Quenched free energy of a disordered three-state Potts ladder

Each site of an infinite two-leg ladder has one of three colours. A step adds a rung, with weight u if its colours agree or v if not, times x for each leg along which the colour repeats. Steps are independently of type A with (u, v) = (4, 1) or B with (u, v) = (1, 4), with probabilities 4/5 and 1/5, and x = 3 throughout. Bound γ = lim ⟨ln Z⟩/N = −βf per step.

Bounds are rounded outwards (lower ones down, upper ones up), as are the least and greatest ratios below. Gaps come from the printed numbers.

The state is the last rung, alike or unlike. From the old state (row) to the new (column), the transfer matrices are A = [44 14; 28 18] and B = [11 56; 7 72].

By Jensen, averaging Z itself bounds γ from above: (4/5)A + (1/5)B = [187 112; 119 144]/5 has the characteristic polynomial 5λ² − 331λ + 2720 and top eigenvalue (331 + 9√681)/10 ≈ 56.5864, so γ ≤ 4.0358. Multiplying each type's matrix by some c > 0 only adds ⟨ln c⟩ to γ, but can improve this annealed bound (Morita). Annealing shifts the types' frequencies to 0.761 and 0.239, and c = (5, 4) counters that. It gives [924 504; 588 648]/5, with eigenvalue (786 + 6√8761)/5 ≈ 269.5203, and subtracting (4/5) ln 5 + (1/5) ln 4 leaves γ ≤ 4.0319. Such weights on runs of 2, 3 and 4 steps give 4.031088, 4.0310741 and 4.0310739. From below, ln Z is convex in the entries' logarithms, so each entry may be replaced by its geometric mean: [33.346 18.473; 21.220 23.751] has eigenvalue 48.9204, and γ ≥ 3.8901.

End the product of matrices with the column e = (4, 3), which doesn't change γ. A step M after the k steps W multiplies Z by a weighted mean of the ratios of WMe's components to We's, whatever came earlier. So the mean logarithms of the least and greatest ratio bound γ.
k = 0: Ae = (218, 166): 109/2 to 166/3; Be = (212, 244): 53 to 244/3. So (4/5) ln(109/2) + (1/5) ln 53 ≤ γ ≤ (4/5) ln(166/3) + (1/5) ln(244/3), or 3.992 ≤ γ ≤ 4.091.
k = 1: AAe = (11916, 9092): 54.660 to 4546/83; ABe = (12744, 10328): 58.458 to 5164/83; BAe = (11694, 13478): 55.160 to 55.238; BBe = (15996, 19052): 3999/53 to 4763/61. The unrounded ratios give (16/25) ln(5958/109) + (4/25) ln(6372/109) + (4/25) ln(5847/106) + (1/25) ln(3999/53) ≤ γ ≤ (16/25) ln(4546/83) + (4/25) ln(5164/83) + (4/25) ln(6739/122) + (1/25) ln(4763/61), or 4.026 ≤ γ ≤ 4.040.
k = 2: AAAe = (651592, 497304): 54.682 to 54.697; AABe = (705328, 542736): 59.191 to 59.694; ABAe = (703228, 570036): 55.181 to 55.194; ABBe = (970552, 790824): 76.157 to 76.571; BAAe = (640228, 738036): 54.748 to 54.759; BABe = (718552, 832824): 61.446 to 61.792; BBAe = (883402, 1052274): 55.226 to 55.232; BBBe = (1242868, 1483716): 77.698 to 77.878. The unrounded ratios give 4.0304 ≤ γ ≤ 4.0322.
k = 3: AAAAe = (35632304, 27196048): 54.684 to 54.687; AAABe = (38632736, 29518432): 59.289 to 59.357; AABAe = (38922536, 29951032): 55.183 to 55.186; AABBe = (53775824, 41410288): 76.242 to 76.300; ABAAe = (38502536, 31211032): 54.751 to 54.753; ABABe = (43275824, 35110288): 61.538 to 61.594; ABBAe = (53601524, 43676188): 55.227 to 55.229; ABBBe = (75458216, 61507192): 77.747 to 77.777; BAAAe = (35016536, 40367032): 54.693 to 54.696; BAABe = (38151824, 44014288): 59.590 to 59.638; BABAe = (39657524, 45965188): 55.190 to 55.192; BABBe = (54962216, 63733192): 76.490 to 76.527; BBAAe = (48372524, 57620188): 54.757 to 54.758; BBABe = (54542216, 64993192): 61.741 to 61.765; BBBAe = (68644766, 81947542): 55.230 to 55.232; BBBBe = (96759644, 115527628): 77.851 to 77.864. The unrounded ratios give 4.03099 ≤ γ ≤ 4.03121.

Gaps are relative to the plain annealed bound's excess over the last row's midpoint, 0.0047.
k | sequences | γ ≥ | γ ≤ | gap | time
3 | 16 | 4.03099 | 4.03121 | 4.7% | <0.01 s
4 | 32 | 4.031063 | 4.031091 | 0.60% | <0.01 s
5 | 64 | 4.0310725 | 4.0310761 | 0.077% | <0.01 s
6 | 128 | 4.03107370 | 4.03107415 | 0.0096% | <0.01 s

The periodic chain AABAA grows at 4.0199 per step, below γ. Long pure stretches, with eigenvalues 31 + √561 and (83 + √5289)/2, give 4.0723, above γ.